Onsager's bound for 90 line charges in an anisotropic harmonic trap

90 classical line charges (or point vortices) move in a plane: 40 of kind A (charge q = 1), 25 of kind B (charge q = 3) and 25 of kind C (charge q = 13). A pair at distance r has the energy −qq′ ln r, and the trap gives each particle q(x² + 9y²)/2. Enclose the lowest energy E₀.

Bounds are rounded outwards (lower ones down, upper ones up). Gaps come from the printed bounds.

Onsager's idea is to smear each charge over a disc of radius a. By Newton's theorem that can only lower the repulsions, and it adds the self-energy q²(1/8 − ½ ln a). The result is a charged fluid, whose energy is convex in its density, so it can't lie below the fluid's equilibrium.

The fluid. A uniform ellipse with charge Q = 440 and semi-axes X, Y has the inner field 2Q(x/X, y/Y)/(X + Y). To cancel the trap it needs X(X + Y) = 880 and Y(X + Y) = 880/9. So (X + Y)² = 8800/9, X = 28.1425 and Y = 3.1269. Its energy is Q²[3/8 − ½ ln((X + Y)/2)] = 193600[3/8 − ¼ ln(2200/9)] = −193551.02.

Smearing also raises a particle's trap energy by (5/4)qa². The two costs are least at a² = (1/5)q, when the disc has the fluid's density, and then total q²(3/8 − ½ ln a). The table uses the unrounded a.
kind | a | cost each | cost in all
A | 0.4472 | 0.77736 | 31.09
B | 0.7746 | 4.52436 | 113.11
C | 1.6125 | 23.00464 | 575.12
Subtracting 719.32 gives E₀ ≥ −194270.4.

The best of 300 numerical descents gives −194270.4 ≤ E₀ ≤ −194247.6. Smearing adds 224.5 to each of its second moments Σqx², which the table compares with the fluid's.
axis | fluid's edge | farthest particle | fluid's moment | crystal's | smeared crystal's
x | 28.14 | 25.87 | 87120 | 86823 | 87048
y | 3.13 | 2.83 | 1076 | 859.2 | 1084

Overlapping discs account for 7.2% of the gap (uncertified, from unrounded values): 14 AA pairs within 0.89, the closest at 0.72 (0.1%); 33 AB pairs within 1.22, the closest at 1.03 (0.2%); 45 AC pairs within 2.06, the closest at 1.86 (0.3%); 20 BB pairs within 1.55, the closest at 1.34 (0.2%); 24 BC pairs within 2.39, the closest at 2.20 (0.3%) and 25 CC pairs within 3.22, the closest at 2.78 (6.1%). The rest is the smeared crystal's energy above the fluid's. Relative to Σq² = 4490, the gap is 0.51%. Other shapes, each at its best size, do no better:
smearing | lower bound | gap
hollow rings | −194488 | 5.4%
Gaussian clouds | −194358 | 2.5%
discs of one radius, 1.429 | −194434 | 4.2%